An electron and a repulsive charge in a spherical cavity: hypervirial bounds

In effective atomic units, H = −½∇² + 1/r acts in the 3D continuum region r < 1.5, with ψ = 0 at r = 1.5. Use moments of the density to locate E, the second level with ℓ = 0, and its force on the wall at r = R = 1.5, meaning −∂E/∂R at fixed potential. Levels are counted within that sector.

Bounds, including intermediate ones, are rounded outwards (lower ones down, upper ones up). Gaps come from the printed numbers.

With r = 1.5x and e = 4.5E, u = r × (radial function) obeys −u″ + Qu = eu, where Q = 3/x. Let ∫u² dx = 1 and w = u′(1)². For g(0) = 0, the commutator with g∂ + ∂g gives ⟨Dg⟩ = g(1)w, where Dg = ½g‴ + 2(e − Q)g′ − Q′g. So
  g = x: w = 2e − 3⟨1/x⟩
  g = x²: w = 4e⟨x⟩ − 9
  g = x³: w = 6e⟨x²⟩ + 3 − 15⟨x⟩
  g = x⁴: w = 8e⟨x³⟩ + 12⟨x⟩ − 21⟨x²⟩
  g = x⁵: w = 10e⟨x⁴⟩ + 30⟨x²⟩ − 27⟨x³⟩
  g = x⁶: w = 12e⟨x⁵⟩ + 60⟨x³⟩ − 33⟨x⁴⟩
  g = x⁷: w = 14e⟨x⁶⟩ + 105⟨x⁴⟩ − 39⟨x⁵⟩
  g = x⁸: w = 16e⟨x⁷⟩ + 168⟨x⁵⟩ − 45⟨x⁶⟩
If Dg > 0 inside and g(1) ≤ 0, the two sides have opposite signs, so no level has that e. Dg is linear in e, so checking two energies excludes all between. The windows below are placed knowing the levels, from local-energy bounds.

g = −x − 6x² − 44x³ + 345x⁴ − 683x⁵ + 542x⁶ − 153x⁷ has g(1) = 0 and
  x·Dg = e(−2x − 24x² − 264x³ + 2760x⁴ − 6830x⁵ + 6504x⁶ − 2142x⁷) + 3 − 78x + 4800x² − 27735x³ + 50961x⁴ − 33951x⁵ + 5967x⁶.
At e = 25 that is 3 − 128x + 4200x² − 34335x³ + 119961x⁴ − 204701x⁵ + 168567x⁶ − 53550x⁷, which stays above 0.63 on 0 < x < 1, coming closest near x = 0.32.
At e = 31 that is 3 − 140x + 4056x² − 35919x³ + 136521x⁴ − 245681x⁵ + 207591x⁶ − 66402x⁷, which stays above 0.22 on 0 < x < 1, coming closest near x = 0.26.
This excludes 25 ≤ e ≤ 31.

g = −x − 15x² − 2x³ − 74x⁴ + 1741x⁵ − 5709x⁶ + 7770x⁷ − 4888x⁸ + 1178x⁹ has g(1) = 0 and
  x·Dg = e(−2x − 60x² − 12x³ − 592x⁴ + 17410x⁵ − 68508x⁶ + 108780x⁷ − 78208x⁸ + 21204x⁹) + 3 + 129x − 858x² + 53784x³ − 389547x⁴ + 1004247x⁵ − 1124214x⁶ + 516816x⁷ − 60078x⁸.
At e = 34 that is 3 + 61x − 2898x² + 53376x³ − 409675x⁴ + 1596187x⁵ − 3453486x⁶ + 4215336x⁷ − 2719150x⁸ + 720936x⁹, which stays above 1.5 on 0 < x < 1, coming closest near x = 0.33.
At e = 39 that is 3 + 51x − 3198x² + 53316x³ − 412635x⁴ + 1683237x⁵ − 3796026x⁶ + 4759236x⁷ − 3110190x⁸ + 826956x⁹, which stays above 0.13 on 0 < x < 1, coming closest near x = 0.23.
This excludes 34 ≤ e ≤ 39.

Local-energy bounds show that the second level is the only one between e = 39 and 74, with the next Δ ≈ 50.6 higher. For each degree of g, linear programs extend chains of excluded windows inwards from those two values until the steps become small, each aimed part of the way to the known level and checked exactly. On what is left, any g with g(1) = 1 puts w between the extremes of Dg.
degree | new windows | e ≥ | e ≤ | gap/Δ | w ≥ | w ≤ | seconds
4 | 0 | 39 | 74 | 0.69 | – | – | 0.04
6 | 0 | 39 | 74 | 0.69 | – | – | 0.06
8 | 0 | 39 | 74 | 0.69 | – | – | 0.06
10 | 3 | 42 | 74 | 0.63 | – | – | 0.1
12 | 18 | 45.4 | 49.0 | 0.071 | 76 | 90 | 0.7
14 | 17 | 47.3 | 48.7 | 0.028 | 83.8 | 88.6 | 0.6
16 | 16 | 47.76 | 48.59 | 0.016 | 85.3 | 88.4 | 0.8
The best of these give 10.61 ≤ E ≤ 10.80, and the force w/(2R³) = w/6.75 lies between 12.63 and 13.10.

The eigenfunction has e ≈ 48.56, ⟨1/x⟩ ≈ 2.939, ⟨x⟩ ≈ 0.5009 and ⟨x²⟩ ≈ 0.3186 (uncertified), so the first relation reads w ≈ 97.12 − 8.82 ≈ 88.3.